Ground-state bootstrap of three planar rotors with cosine coupling

The angles φⱼ have period 2π, and nⱼ = −i ∂/∂φⱼ has no cut-off. H = 0.5n₁² + n₂² + n₃² + V, with
  V = −cos φ₁ − cos φ₂ − cos φ₃ − 4 cos(φ₁ + φ₃) − 4 cos(φ₁ − φ₂) + 2 cos(φ₂ − φ₃).
Bound the ground energy E₀ on both sides.

Bounds, including derived ones, are rounded outwards (lower ones down, upper ones up). Gaps and growth factors come from the printed numbers.

The ground state is invariant under (φ₁, φ₂, φ₃) → (−φ₁, −φ₂, −φ₃) and (φ₂, φ₃) → (−φ₃, −φ₂). For an angle θ, write i[H, θ] = 2κm with [θ, m] = i, and V′ = i[m, V]. The stationarity of m sin tθ is the recursion 2κt⟨m cos tθ m⟩ = ⟨V′ sin tθ⟩ − ½κt³⟨cos tθ⟩. For instance, at t = 1:
  θ = φ₁ + φ₃: κ = 1.5, m = (n₁ + 2n₃)/3, V′ = (sin φ₁ + 2 sin φ₃ + 12 sin(φ₁ + φ₃) + 4 sin(φ₁ − φ₂) + 4 sin(φ₂ − φ₃))/3
    ⟨m cos θ m⟩ = (24 + 4⟨cos φ₁⟩ + 2⟨cos φ₃⟩ − 8⟨cos(φ₁ + φ₂)⟩ − 9⟨cos(φ₁ + φ₃)⟩ + 8⟨cos(φ₂ + φ₃)⟩ − 2⟨cos(2φ₁ + φ₃)⟩ − 4⟨cos(φ₁ + 2φ₃)⟩ − 24⟨cos(2φ₁ + 2φ₃)⟩ − 8⟨cos(2φ₁ − φ₂ + φ₃)⟩ + 8⟨cos(φ₁ − φ₂ + 2φ₃)⟩)/36
  θ = φ₁: κ = 0.5, m = n₁, V′ = sin φ₁ + 4 sin(φ₁ + φ₃) + 4 sin(φ₁ − φ₂)
    ⟨m cos θ m⟩ = 0.5 − 0.25⟨cos φ₁⟩ + 2⟨cos φ₂⟩ + 2⟨cos φ₃⟩ − 0.5⟨cos 2φ₁⟩ − 2⟨cos(2φ₁ + φ₃)⟩ − 2⟨cos(2φ₁ − φ₂)⟩
  θ = φ₂: κ = 1, m = n₂, V′ = sin φ₂ − 4 sin(φ₁ − φ₂) − 2 sin(φ₂ − φ₃)
    ⟨m cos θ m⟩ = 0.25 + ⟨cos φ₁⟩ − 0.25⟨cos φ₂⟩ − 0.5⟨cos φ₃⟩ − 0.25⟨cos 2φ₂⟩ − ⟨cos(φ₁ − 2φ₂)⟩ + 0.5⟨cos(2φ₂ − φ₃)⟩

For a real periodic F, H is the local energy ε = (H exp F)/exp F plus a positive form in the operators ∂ⱼ − ∂ⱼF. Take
  F = 0.3 cos φ₁ + 0.2 cos φ₂ + 0.2 cos φ₃ + 0.8 cos(φ₁ + φ₃) + 0.8 cos(φ₁ − φ₂) − 0.4 cos(φ₂ − φ₃)
  ∂₁F = −0.3 sin φ₁ − 0.8 sin(φ₁ + φ₃) − 0.8 sin(φ₁ − φ₂)
  ∂₂F = −0.2 sin φ₂ + 0.8 sin(φ₁ − φ₂) + 0.4 sin(φ₂ − φ₃)
  ∂₃F = −0.2 sin φ₃ − 0.8 sin(φ₁ + φ₃) − 0.4 sin(φ₂ − φ₃)
  ε = −1.1825 − 1.17 cos φ₁ − 0.84 cos φ₂ − 0.84 cos φ₃ + 0.0225 cos 2φ₁ + 0.32 cos(φ₁ + φ₂) − 2.8 cos(φ₁ + φ₃) + 0.32 cos(φ₁ − φ₃) − 2.8 cos(φ₁ − φ₂) + 0.02 cos 2φ₂ − 0.32 cos(φ₂ + φ₃) + 1.2 cos(φ₂ − φ₃) + 0.02 cos 2φ₃ + 0.12 cos(2φ₁ + φ₃) + 0.12 cos(2φ₁ − φ₂) + 0.16 cos(φ₁ + 2φ₃) + 0.16 cos(φ₁ − 2φ₂) − 0.08 cos(2φ₂ − φ₃) − 0.08 cos(φ₂ − 2φ₃) + 0.48 cos(2φ₁ + 2φ₃) + 0.32 cos(2φ₁ − φ₂ + φ₃) + 0.48 cos(2φ₁ − 2φ₂) − 0.32 cos(φ₁ − φ₂ + 2φ₃) − 0.32 cos(φ₁ − 2φ₂ + φ₃) + 0.16 cos(2φ₂ − 2φ₃)
A sum of squares proves ε ≥ −7.7, so E₀ ≥ −7.7.

At level L, an operator O combines products of up to L of V's exponentials, and of up to L − 1 with one nⱼ. Every state has ⟨O†O⟩ ≥ 0, and the ground state is stationary and has ⟨O†[H, O]⟩ ≥ 0 too. The least and greatest ⟨H⟩ that they allow bound E₀, by exactly checked semidefinite duals. The gap is from the lower bound to the best trial energy, relative to the zero-point energy, E₀ − min V ≈ 4.17.

L | operators | lower, from ⟨O†O⟩ alone | lower | upper | gap | seconds
1 | 16 | −6.91 | −6.81 | none | 0.088 | 0.09
2 | 96 | −6.476 | −6.4524 | −5.49 | 0.0022 | 5

Trial states give E₀ ≤ −6.07 (a product state) and E₀ ≤ −6.4432 (all |nⱼ| ≤ 9). With constraints left out at level 2:

restriction | lower | distance from the best trial energy grows by
no exponential multiplies an nⱼ | −6.519 | ×8.2
only multiples of one term's angle | −6.461 | ×1.9
no new operator uses φ₁ + φ₃ or φ₁ − φ₂ | −6.506 | ×6.8
no new operator uses φ₁ | −6.455 | ×1.3
no new operator uses φ₂ − φ₃ | −6.474 | ×3.3

The constraints bound other means too. The last two columns are uncertified.

mean of | certified at level 2, with ⟨H⟩ ≤ the trial energy | an optimum of ⟨O†O⟩ ≥ 0 at level 1 | product state
cos(φ₁ − φ₂) | [0.7864, 0.7926] | 0.79 | 0.76
cos(φ₂ − φ₃) | [−0.32, −0.19] | −0.35 | −0.43
cos φ₁ | [0.529, 0.582] | 0.54 | 0.50
cos φ₂ | [0.414, 0.467] | 0.42 | 0.38
n₁² | [1.061, 1.110] | 0.91 | 1.28
n₁n₂ | [−0.370, −0.337] | −0.26 | 0 within 10⁻⁴
n₃² | [0.625, 0.664] | 0.52 | 0.73

O = −sin φ₁ − 0.3 sin φ₂ + 0.3 sin φ₃ + 0.1 sin(φ₁ + φ₃) + 0.1 sin(φ₁ − φ₂) − 0.1 sin(φ₂ − φ₃) has zero mean, ⟨O[H, O]⟩ ≤ 0.321 and ⟨O²⟩ ≥ 1.386, so E₁ − E₀ ≤ 0.232 (diagonalization gives 0.152). The harmonic approximation min V + ½Σω, with min V ≈ −10.614 and ω ≈ 1.72, 2.95, 4.47, gives −6.044, which is provably too high.